The vorticity at which a superconducting ring nucleates in a non-uniform field

The linearized Ginzburg–Landau operator H = (−i∇ − A)² − 16r² acts on the continuum ring 2/3 < r < 1, with ψ = 0 at r = 2/3 and ∂ψ/∂r = −½ψ at r = 1. The field is B = 10 − 16r², in the hole too, so A_φ = 5r − 4r³. Which angular factor e^(imφ) has the lowest level E, and what is E?

Bounds are rounded outwards (lower ones down, upper ones up). Gaps come from the printed numbers.

The enclosed flux is Φ = 5r² − 4r⁴ quanta, and sector m has the potential (m − Φ)²/r² − 16r². Since 1 ≤ Φ ≤ 1.5625, any m < 1 or m > 2 has a higher potential everywhere than the nearer of those two, and can't be lowest. Put r = 2/3 + (1/3)x and call the radial function f(x). For f > 0 obeying the boundary conditions, a sector's lowest level lies within the range of Hf/f (Barta). When its numerator and denominator are expanded in x^j(1 − x)^(n − j), with n the larger degree, Hf/f is a weighted mean of the ratios of their coefficients. Numerical solutions suggest separating the sectors at 9.2.

m = 1: Hf = [−(26244 + 26244x + 6561x²)f″ − (13122 + 6561x)f′ − (19511 + 37832x + 31970x² + 17912x³ + 2303x⁴ − 2848x⁵ − 1432x⁶ − 256x⁷ − 16x⁸)f]/(2916 + 2916x + 729x²), with f′(1) = −(1/6)f(1).
  f = x(188 − 47x − 39x² − 4x³ + 2x⁴ + 2x⁵), f′ = 188 − 94x − 117x² − 16x³ + 10x⁴ + 12x⁵,
  Hf/f = (4939964 + 3974151x − 748512x² − 2647090x³ − 292118x⁴ + 883035x⁵ + 157221x⁶ − 220800x⁷ − 116694x⁸ − 15374x⁹ + 6912x¹⁰ + 3312x¹¹ + 544x¹² + 32x¹³)/(548208 + 411156x − 113724x² − 159651x³ − 34263x⁴ + 8748x⁵ + 7290x⁶ + 1458x⁷).
The ratios are 4939964/548208 ≈ 9.01, 68193683/7537860 ≈ 9.05, 432258492/47580372 ≈ 9.08, 1664242948/182513169 ≈ 9.12, 4338456302/474537447 ≈ 9.14, 8080568856/882817542 ≈ 9.15, 11056551309/1208517246 ≈ 9.15, 11248459119/1231985214 ≈ 9.13, 8506885275/934741296 ≈ 9.10, 4722978618/521007552 ≈ 9.07, 1870764903/207215334 ≈ 9.03, 500287185/55643841 ≈ 8.99, 80798715/9034497 ≈ 8.94, 5924583/669222 ≈ 8.85, all below 9.2.

m = 2: Hf = [−(26244 + 26244x + 6561x²)f″ − (13122 + 6561x)f′ − (18620 + 46256x + 23708x² + 12728x³ + 1655x⁴ − 2848x⁵ − 1432x⁶ − 256x⁷ − 16x⁸)f]/(2916 + 2916x + 729x²).
  f = x(100 − 25x − 21x² − 4x³ + 4x⁴), f′ = 100 − 50x − 63x² − 16x³ + 20x⁴,
  Hf/f = (2756944 + 1889142x − 213207x² − 1576300x³ + 105012x⁴ + 503271x⁵ + 62835x⁶ − 114300x⁷ − 52884x⁸ − 112x⁹ + 4368x¹⁰ + 960x¹¹ + 64x¹²)/(291600 + 218700x − 61236x² − 91125x³ − 15309x⁴ + 8748x⁵ + 2916x⁶).
The ratios are 2756944/291600 ≈ 9.45, 34972470/3717900 ≈ 9.41, 202525659/21590064 ≈ 9.38, 706722120/75477015 ≈ 9.36, 1652719707/176836446 ≈ 9.35, 2725928235/292375656 ≈ 9.32, 3249543258/349599240 ≈ 9.30, 2820653361/304417278 ≈ 9.27, 1770000336/191449980 ≈ 9.25, 783639279/84741876 ≈ 9.25, 232515279/25036776 ≈ 9.29, 41511447/4428675 ≈ 9.37, 3365793/354294 ≈ 9.50, all above 9.2.

So the ground state has m = 1. Polynomials fitted to flatten Hf/f about the numerical energies, checked exactly, for it and for m = 2, which lies about 0.304 higher:
degree | E ≥ | E ≤ | m = 2 level ≥ | ≤ | E's gap/splitting | seconds
3 | 7.8 | 12.0 | 7.6 | 13.0 | 14 | 0.01
4 | 8.4 | 10.8 | 8.5 | 11.5 | 7.9 | 0.02
6 | 9.0227 | 9.0314 | 9.322 | 9.340 | 0.029 | 0.02
8 | 9.02675 | 9.02740 | 9.33052 | 9.33072 | 0.0021 | 0.03
11 | 9.02707936 | 9.02708014 | 9.33061948 | 9.33061990 | 2.6e-6 | 0.04

The candidate sectors' lowest levels are about 9.027 (m = 1) and 9.331 (m = 2).

The lowest sector as B is scaled:
factor | m | lower | upper
0.3 | 0 | 9.0302 | 9.0303
0.55 | 1 | 8.8966 | 8.8967
0.85 | 1 | 8.8751 | 8.8752
1 | 1 | 9.0270 | 9.0271
1.1 | 2 | 9.1473 | 9.1474
So E is lower at factor 0.55 than at 0.3, although the field is stronger.